Frustrating spins 1/2 and 7/2 on a triangle with a dangling site

Sites 1, 2, 4 have spin s = 7/2; site 3 has spin s = 1/2. H = Σ J Sᵢ·Sⱼ over 4 bonds:
J = 4 on 3–4
J = 1 on 1–2, 2–3
J = x on 1–3
As x rises from 0, bound the first point x* at which the ground state's total spin changes.

Bounds are rounded outwards (lower ones down, upper ones up), and the intercepts and slopes of the states' lines are rounded up.

Write H = A + xB. For x ≤ 0, Lieb–Mattis applies to the sublattices {1,3} and {2,4}, of spins 7/2 + 1/2 = 4 and 2×7/2 = 7, so S = 3. Let E be the lowest energy with S = 3, and F that of the other 11 sectors. Certified diagonalization (<0.1 s) gives, at x = 0:
S | multiplets | energy ≥ | slope ⟨B⟩ ≤
0 | 2 | −18.166 | 1.060
1 | 6 | −21.481 | 0.933
2 | 10 | −23.875 | 0.936
3 | 14 | −25.566 | 1.261
4 | 15 | −24.438 | 0.702
5 | 13 | −22.507 | 0.293
6 | 11 | −19.639 | −0.041
The 5 sectors left out have energy ≥ −15.791.

Split B into solvable pieces:
  S₁·S₃ ≥ −(1/2)×(7/2 + 1) = −2.25
So B ≥ −2.25. By Weyl, F ≥ −24.438 − 2.25x while E's state at x = 0 gives E ≤ −25.565 + 1.261x, so x* ≥ 1.127/3.511 ≥ 0.320.

E and F are concave, so they lie above their chords and below their states' lines ⟨A⟩ + x⟨B⟩. The spin holds while one of E's lines is under F's chords, and has changed once one of F's lines is under E's chords.
x = 2: E ≥ −25.612 with line −22.872 − 1.369x, and F ≥ −24.871 (S = 4) with line −22.62 − 1.124x.
  −25.565 + 1.261x minus F's chord is −1.127 at 0 and 1.828 at 2, so x* ≥ 2×1.127/2.955 ≥ 0.76.
x = 1: E ≥ −24.751 with line −24.749 + 0.001x, and F ≥ −24.159 (S = 4) with line −23.937 − 0.22x.
  [0, 1] is safe: at worst, where two of E's lines meet at 0.816/1.26, −24.748 < −24.258.
  [1, 2] is safe: at worst, where two of E's lines meet at 1.877/1.37, −24.747 < −24.423.

So S = 3 for every x up to 2, and x* is larger, if it exists. Classical spins start to cant near 0.875. Further diagonalization finds a ground state with S = 3 at x = 3, 5 and 10.